Is the CCSD density matrix that of any state? Triacetylene (C₆H₂) with C2–C3 at 1.6 Å, (10e, 10o)

The model geometry is linear, with these bond lengths in Å: C1–C2, C5–C6 1.21; C2–C3, C4–C5 1.35; C3–C4 1.22; C1–H1, C6–H2 1.05. From there C2–C3 is set to 1.6 Å, the pieces moving rigidly. H is the Coulomb Hamiltonian of 10 electrons in the 10 natural orbitals of a ¹A₁ CASSCF/6-31G solution, with 14 inner orbitals (10 a₁, 2 b₁, 2 b₂) kept full. This finite model is defined by its integrals in double precision, and its lower bounds say nothing about the continuum.

Orbitals (C2v labels; main atomic weights):
1 (a₁): σ(C4–C5); C5 2p 35%, C4 2p 24%, C4 2s 23%
2 (a₁): σ(C3–C4); C4 2p 29%, C3 2s 27%, C3 2p 22%
3 (a₁): σ(C2–C3); C2 2p 34%, C3 2p 29%, C3 2s 20%
4 (b₁), 5 (b₂): π(C3–C4); C3 2p 49%, C4 2p 48%
6 (b₁), 7 (b₂): π*(C3–C4); C3 2p 48%, C4 2p 46%
8 (a₁): σ*(C2–C3, C3–C4); C3 2s 44%, C2 2s 19%, C2 2p 17%
9 (a₁): σ*(C–C); C4 2s 42%, C3 2p 30%
10 (a₁): σ*(C3–C4, C4–C5); C4 2p 40%, C5 2s 23%, C5 2p 12%

The determinant Φ with occupations |2222200000⟩ lies at −228.0663 hartree. E is H's lowest singlet eigenvalue, in millihartree (mEh) from there, and −E will be called the correlation energy. Which positivity conditions do the CCSD moments break, and does that take the CCSD energy below E?

Energy bounds are rounded outwards (lower ones down, upper ones up), and the Hartree–Fock, MP2, CCSD and CCSD(T) energies towards E. The bounds' gaps, and the percentages that follow, come from the printed numbers.

⟨H⟩ is linear in the one- and two-electron density matrices (the moments), so its minimum under conditions that every state obeys is a lower bound, here certified in interval arithmetic. The minimizing moments are called the optimum. With annihilators a, occupations n = a†a and their total N, ⟨B†B⟩ ≥ 0 for any linear combination B of monomials aa (D), a†a† (Q) or a†a (G). For aaa (T1) or a†aa (T2), the three-electron terms cancel in ⟨B†B + BB†⟩ ≥ 0. The moments are spin-invariant, and obey the sum rules ⟨X(N − 10)⟩ = ⟨XS_z⟩ = 0 for X = 1 or a†a.

Full CI (5,180 ¹A₁ functions) gives a state Ψ with the leading weights |2222200000⟩ 0.907, |2221111000⟩ 0.018, |2220220000⟩ 0.016, |2222002000⟩ 0.016, |2202200200⟩ 0.0062, |2121210100⟩ 0.0037. Ψ proves E ≤ −153.596 and is numerically exact, so a lower bound's gap to that is its own slack. MP2, CCSD (iterated from the CISD amplitudes) and CCSD(T) are floating-point values for the same H, on the restricted Hartree–Fock solution that Φ relaxes to. Its HOMO–LUMO gap is 0.74 hartree. In mEh from Φ, it lies at −0.012, MP2 at −136.558, CCSD at −151.692 and CCSD(T) at −152.224.

The CCSD moments are symmetrized matrix elements between its left (Λ) and right states. They obey the sum rules and give its energy, but since the two states differ, squares need not be positive. Like the optima, they are uncertified. In this selection, n with no arrow counts both spins, and S is an orbital's spin.
rounded mean of | Ψ | CCSD | DQG+T1+T2 | DQG
n₁ | 1.987 | 1.988 | 1.987 | 1.982
n₂ | 1.980 | 1.981 | 1.980 | 1.975
n₃ | 1.972 | 1.972 | 1.972 | 1.966
n₄, n₅ | 1.933 | 1.936 | 1.931 | 1.921
n₆, n₇ | 0.067 | 0.064 | 0.069 | 0.079
n₈ | 0.034 | 0.033 | 0.034 | 0.041
n₉ | 0.018 | 0.018 | 0.018 | 0.024
n₁₀ | 0.009 | 0.009 | 0.009 | 0.013
a†₆↑a†₆↓a₄↓a₄↑ | −0.128 | −0.127 | −0.130 | −0.129
a†₈↑a†₈↓a₃↓a₃↑ | −0.081 | −0.080 | −0.081 | −0.086
a†₁₀↑a†₁₀↓a₁↓a₁↑ | −0.037 | −0.037 | −0.037 | −0.048
S₄·S₆ | −0.013 | −0.013 | −0.013 | −0.014
S₄·S₅ | −0.008 | −0.009 | −0.009 | −0.014

An eigenvalue is the least value of a condition's mean square over B with coefficients of norm 1. For the CCSD moments:
condition | eigenvalue | its operator B
D | −0.00033 | 0.70 a₆↓a₆↑ − 0.70 a₇↓a₇↑ + …
Q | −0.00032 | 0.70 a†₄↑a†₄↓ − 0.70 a†₅↑a†₅↓ + …
G | −0.00025 | 0.50 a†₄↑a₆↑ − 0.50 a†₄↓a₆↓ + 0.50 a†₅↑a₇↑ − 0.50 a†₅↓a₇↓ + …
T1 | above −10⁻⁵ | –
T2 | −0.00010 | 0.45 n₆↑a₄↑ − 0.35 a†₇↑a₆↑a₅↑ − 0.30 a†₇↓a₆↓a₅↑ + 0.24 n₆↓a₄↑ + 0.21 a†₆↓a₆↑a₄↓ + …

CCSD violates D, for example on orbitals 4, 5 [π(C3–C4)] and 6, 7 [π*(C3–C4)]. Take B₁ = a₅↓a₄↑, B₂ = a₅↑a₄↓ and B₃ = a₇↓a₆↑.
rounded mean of | Ψ | CCSD
B₁†B₁ = n₄↑n₅↓ | 0.94227 | 0.94345
B₂†B₂ = n₄↓n₅↑ | 0.94227 | 0.94345
B₃†B₃ = n₆↑n₇↓ | 0.00933 | 0.00758
B₁†B₂ = a†₄↑a†₅↓a₅↑a₄↓ | −0.00556 | −0.00585
B₁†B₃ = a†₄↑a†₅↓a₇↓a₆↑ | 0.08042 | 0.07771
B₂†B₃ = a†₄↓a†₅↑a₇↓a₆↑ | −0.03560 | −0.03658
For B = 2B₁ − B₂ − 23B₃, the last column gives ⟨B†B⟩ = 4×0.94345 + 0.94345 + 529×0.00758 + 4×0.00585 − 92×0.07771 − 46×0.03658 = −0.08153, against 0.63292 in Ψ.

CCSD violates Q, for example on orbitals 4, 5 [π(C3–C4)] and 6, 7 [π*(C3–C4)]. Take B₁ = a†₆↑a†₇↓, B₂ = a†₆↓a†₇↑ and B₃ = a†₄↑a†₅↓.
rounded mean of | Ψ | CCSD
B₁†B₁ = (1−n₆↑)(1−n₇↓) = 1 − n₆↑ − n₇↓ + n₆↑n₇↓ | 0.94255 | 0.94378
B₂†B₂ = (1−n₆↓)(1−n₇↑) = 1 − n₆↓ − n₇↑ + n₆↓n₇↑ | 0.94255 | 0.94378
B₃†B₃ = (1−n₄↑)(1−n₅↓) = 1 − n₄↑ − n₅↓ + n₄↑n₅↓ | 0.00934 | 0.00758
B₁†B₂ = a₇↓a₆↑a†₆↓a†₇↑ = a†₆↓a†₇↑a₇↓a₆↑ | −0.00556 | −0.00585
B₁†B₃ = a₇↓a₆↑a†₄↑a†₅↓ = a†₄↑a†₅↓a₇↓a₆↑ | 0.08042 | 0.07771
B₂†B₃ = a₇↑a₆↓a†₄↑a†₅↓ = a†₄↑a†₅↓a₇↑a₆↓ | −0.03560 | −0.03658
For B = 2B₁ − B₂ − 23B₃, the last column gives ⟨B†B⟩ = 4×0.94378 + 0.94378 + 529×0.00758 + 4×0.00585 − 92×0.07771 − 46×0.03658 = −0.07988, against 0.63961 in Ψ.

CCSD violates G, for example on orbitals 4, 5 [π(C3–C4)] and 6, 7 [π*(C3–C4)]. Take B₁ = a†₆↑a₅↓, B₂ = a†₇↑a₄↓ and B₃ = a†₄↑a₇↓.
rounded mean of | Ψ | CCSD
B₁†B₁ = n₅↓(1−n₆↑) = n₅↓ − n₅↓n₆↑ | 0.94132 | 0.94241
B₂†B₂ = n₄↓(1−n₇↑) = n₄↓ − n₄↓n₇↑ | 0.94132 | 0.94241
B₃†B₃ = (1−n₄↑)n₇↓ = n₇↓ − n₄↑n₇↓ | 0.00824 | 0.00637
B₁†B₂ = a†₅↓a₆↑a†₇↑a₄↓ = −a†₅↓a†₇↑a₆↑a₄↓ | −0.00194 | −0.00204
B₁†B₃ = a†₅↓a₆↑a†₄↑a₇↓ = −a†₄↑a†₅↓a₇↓a₆↑ | −0.08042 | −0.07771
B₂†B₃ = a†₄↓a₇↑a†₄↑a₇↓ = −a†₄↑a†₄↓a₇↓a₇↑ | 0.01247 | 0.01271
For B = 4B₁ − B₂ + 47B₃, the last column gives ⟨B†B⟩ = 16×0.94241 + 0.94241 + 2209×0.00637 + 8×0.00204 − 376×0.07771 − 94×0.01271 = −0.30508, against 2.81002 in Ψ.

The lower bounds L are:
conditions | L | gap over −E | seconds
DQ | −2377.657 | 1448% | 0.4
DQG | −178.328 | 16% | 0.6
DQG+T1 | −162.740 | 6.0% | 1.5
DQG+T1+T2 | −154.694 | 0.71% | 15
Each comes with an identity ⟨H⟩ − L = a sum of squares, which holds for any moments that obey the sum rules. Split by condition, the certificates found give, in mEh:
certificate | moments | D | Q | G | T1 | T2 | rounding | ⟨H⟩ − L
DQ | Ψ | 1046.575 | 1177.486 | – | – | – | 0.000 | 2224.061
DQ | CCSD | 1047.854 | 1178.111 | – | – | – | 0.000 | 2225.965
DQG | Ψ | 1.974 | 4.336 | 18.421 | – | – | 0.001 | 24.732
DQG | CCSD | 1.935 | 4.299 | 20.402 | – | – | 0.000 | 26.636
DQG+T1 | Ψ | 0.227 | 0.104 | 3.286 | 5.526 | – | 0.001 | 9.144
DQG+T1 | CCSD | 0.130 | 0.072 | 5.685 | 5.161 | – | 0.000 | 11.048
DQG+T1+T2 | Ψ | 0.010 | 0.022 | 0.402 | 0.000 | 0.663 | 0.001 | 1.098
DQG+T1+T2 | CCSD | 0.012 | 0.000 | 1.837 | 0.000 | 1.153 | 0.000 | 3.002

CCSD is at least 1.904 mEh above E (about 1.2% of −E), although no state has its moments. CCSD(T) is at least 1.372 mEh above E (about 0.89% of −E). MP2 is at least 17.038 mEh above E (about 11% of −E).